Blume–Capel model on the breathing kagome lattice, with J₁, J₂, h and D

The infinite breathing kagome lattice has sites (0,0), (2,0), (0,2), repeated with periods (5,0) and (0,5), with metric R² = x² + xy + y². Each site has a spin S = 0 or ±1, and H = Σ J SᵢSⱼ + Σ D Sᵢ² − Σ h Sᵢ, counting each pair once, with couplings labelled by symmetry class.

class | R² | example | pairs per site
1 | 4 | (0,0) to (2,0) | 1
2 | 9 | (−3,0) to (0,0) | 1

Bound the ground-state energy per site, E₀, for (J₁, J₂, h, D) = (4, 2, 5, 3), (5, 1, 1, 3), (12, −3, 1, 6) and (5, −2, 2, 1).

With spatial averages M = ⟨S⟩, Q = ⟨S²⟩ and C = ⟨SᵢSⱼ⟩, the energy per site is E = J₁C₁ + J₂C₂ − hM + DQ. An inequality that holds in every state of a small cluster can be averaged over all the cluster's symmetry images. That makes it a linear constraint on these moments in any configuration, periodic or not. Below, a, b, c, … are the values on a cluster's sites, in order, and brackets give the classes of their pairs. Each step adds a constraint that the last optimum violates, and minimizes E again. The steps were picked from a wider search, with the final certificate known.

For (4, 2, 5, 3), E = −5M + 3Q + 4C₁ + 2C₂. Term by term, E ≥ −11 at the moments (M, Q, C₁, C₂) = (1, 0, −1, −1).
On the site a (0,0), the integer N = a has ⟨N⟩ = M and ⟨N²⟩ = Q, so N(N−1) ≥ 0 gives L₁ = −M + Q ≥ 0. It was −1 at the last optimum; now linear programming gives E ≥ −8 at (1, 1, −1, −1).
On (0,0), (2,0) [in class 1], (a+b)(a+b−1) ≥ 0 gives L₂ = −M + Q + C₁ ≥ 0. It was −1; now E ≥ −4 at (1, 1, 0, −1).
On (−3,0), (0,0) [in class 2], (a+b)(a+b−1) ≥ 0 gives L₃ = −M + Q + C₂ ≥ 0. It was −1; now E ≥ −3 at (0, 1, −1, −1).
On the equilateral triangle a (0,0), b (2,0), c (0,2) [all pairs in class 1], (a+b+c)(a+b+c−1) ≥ 0 gives L₄ = −M + Q + 2C₁ ≥ 0. It was −1; now E ≥ −2 at (1, 1, 0, 0).
On the sites of L₃, −a − b + ab ≥ −1 in all 3² states, so L₅ = 1 − 2M + C₂ ≥ 0. It was −1; now E ≥ −1 at (1/2, 1/2, 0, 0).
On (0,−3), (−3,0), (0,0) [all pairs in class 2], (a+b+c−1)(a+b+c−2) ≥ 0 gives L₆ = 2 − 9M + 3Q + 6C₂ ≥ 0. It was −1; now E ≥ −2/3 at (2/3, 2/3, 0, 1/3).
The certificate is E + 2/3 = 2L₄ + (1/3)L₆, in which no term is negative. From above, a search of periodic cells suggests S = −1 where y ≡ 2 mod 5; otherwise S = +1 (3-site cell). Per cell SᵢSⱼ sums to −1 over 3 and −1 over 3 pairs, and the moments are (1/3, 1, −1/3, −1/3), so E₀ = −2/3.
Relative to the ordering energy (a uniformly random configuration’s energy minus this one’s), 2 + 2/3 = 8/3, the gap went 388%, 275%, 125%, 88%, 50%, 13%, 0, and dropping one constraint reopens it to 75% (L₄) or 13% (L₆).

For (5, 1, 1, 3), E = −M + 3Q + 5C₁ + C₂. With L₁ to L₆, E ≥ −5/2 at (−1, 0, −1/2, −1).
On the sites of L₂, (a+b)(a+b+1) ≥ 0 gives L₇ = M + Q + C₁ ≥ 0. It was −3/2; now E ≥ −1 at (−1/4, 3/4, −1/2, −1).
On the sites of L₆, (a+b+c)(a+b+c−1) ≥ 0 gives L₈ = −M + Q + 2C₂ ≥ 0. It was −1; now E ≥ −2/3 at (−1/3, 1, −2/3, −2/3).
On the sites of L₄, (a+b+c)(a+b+c+1) ≥ 0 gives L₉ = M + Q + 2C₁ ≥ 0. It was −2/3; now E ≥ 0 at (0, 0, 0, 0).
The certificate is E = (3/2)L₄ + (1/2)L₈ + L₉. Take S = −1 where x − y ≡ 2 mod 5; S = +1 for 0; otherwise S = 0 (3-site cell). Per cell SᵢSⱼ sums to −1 over 3 and −1 over 3 pairs, and the moments are (0, 2/3, −1/3, −1/3), so E₀ = 0.
Relative to the ordering energy, 2, the gap went 125%, 50%, 33%, 0, and dropping one constraint reopens it to 50% (L₄), 17% (L₈) or 33% (L₉).

For (12, −3, 1, 6), E = −M + 6Q + 12C₁ − 3C₂. With L₁ to L₉, E ≥ −3 at (0, 0, 0, 1).
On the sites of L₃, (b−a)(b−a−1) ≥ 0 gives L₁₀ = Q − C₂ ≥ 0. It was −1, but (0, 1, −1/2, 1) still reaches −3.
On the sites of L₄, ab + ac + bc ≥ −1 in all 3³ states, so L₁₁ = 1 + 3C₁ ≥ 0. It was −1/2; now E ≥ −2 at (0, 2/3, −1/3, 2/3).
The certificate is E + 2 = 2L₄ + L₉ + 3L₁₀ + 2L₁₁. Take S = −1 where x − y ≡ 0 mod 3; S = +1 for 1; otherwise S = 0 (9-site cell). Per cell SᵢSⱼ sums to −3 over 9 and 6 over 9 pairs, which matches the optimum, so E₀ = −2.
Relative to the ordering energy, 4 + 2 = 6, the gap went 17%, 17%, 0, and dropping one constraint reopens it to 11% (L₄), 5.6% (L₉), 17% (L₁₀) or 17% (L₁₁). For general couplings the multipliers are (J₂ + h + D)/2 on L₄, (J₂ − h + D)/2 on L₉, −J₂ on L₁₀ and (J₁ − 2J₂ − 2D)/3 on L₁₁. Varying D alone, the proof holds for 4 ≤ D ≤ 9. Below 4 the structure is beaten by S = −1 where x − y ≡ 0 mod 3; otherwise S = +1 (9-site cell), with moments (1/3, 1, −1/3, 1).

For (5, −2, 2, 1), E = −2M + Q + 5C₁ − 2C₂. With L₁ to L₁₁, E ≥ −10/3 at (1/3, 1, −1/3, 1).
The certificate is E + 10/3 = 2L₄ + (1/3)L₁₁ + (1 − Q) + 2(1 − C₂). Take S = −1 where x − y ≡ 0 mod 3; otherwise S = +1 (9-site cell). Per cell SᵢSⱼ sums to −3 over 9 and 9 over 9 pairs, which matches the optimum, so E₀ = −10/3.
Relative to the ordering energy, 2/3 + 10/3 = 4, dropping one constraint reopens the gap to 17% (L₄) or 4.2% (L₁₁). The simpler choice of S = −1 where y ≡ 2 mod 5; otherwise S = +1 (3-site cell) has moments (1/3, 1, −1/3, −1/3), so the certificate's nonzero term is 1 − C₂ = 4/3, and it lies 2·(4/3) = 8/3 above the lower bound.

The searches whose results were kept took 0.2 s.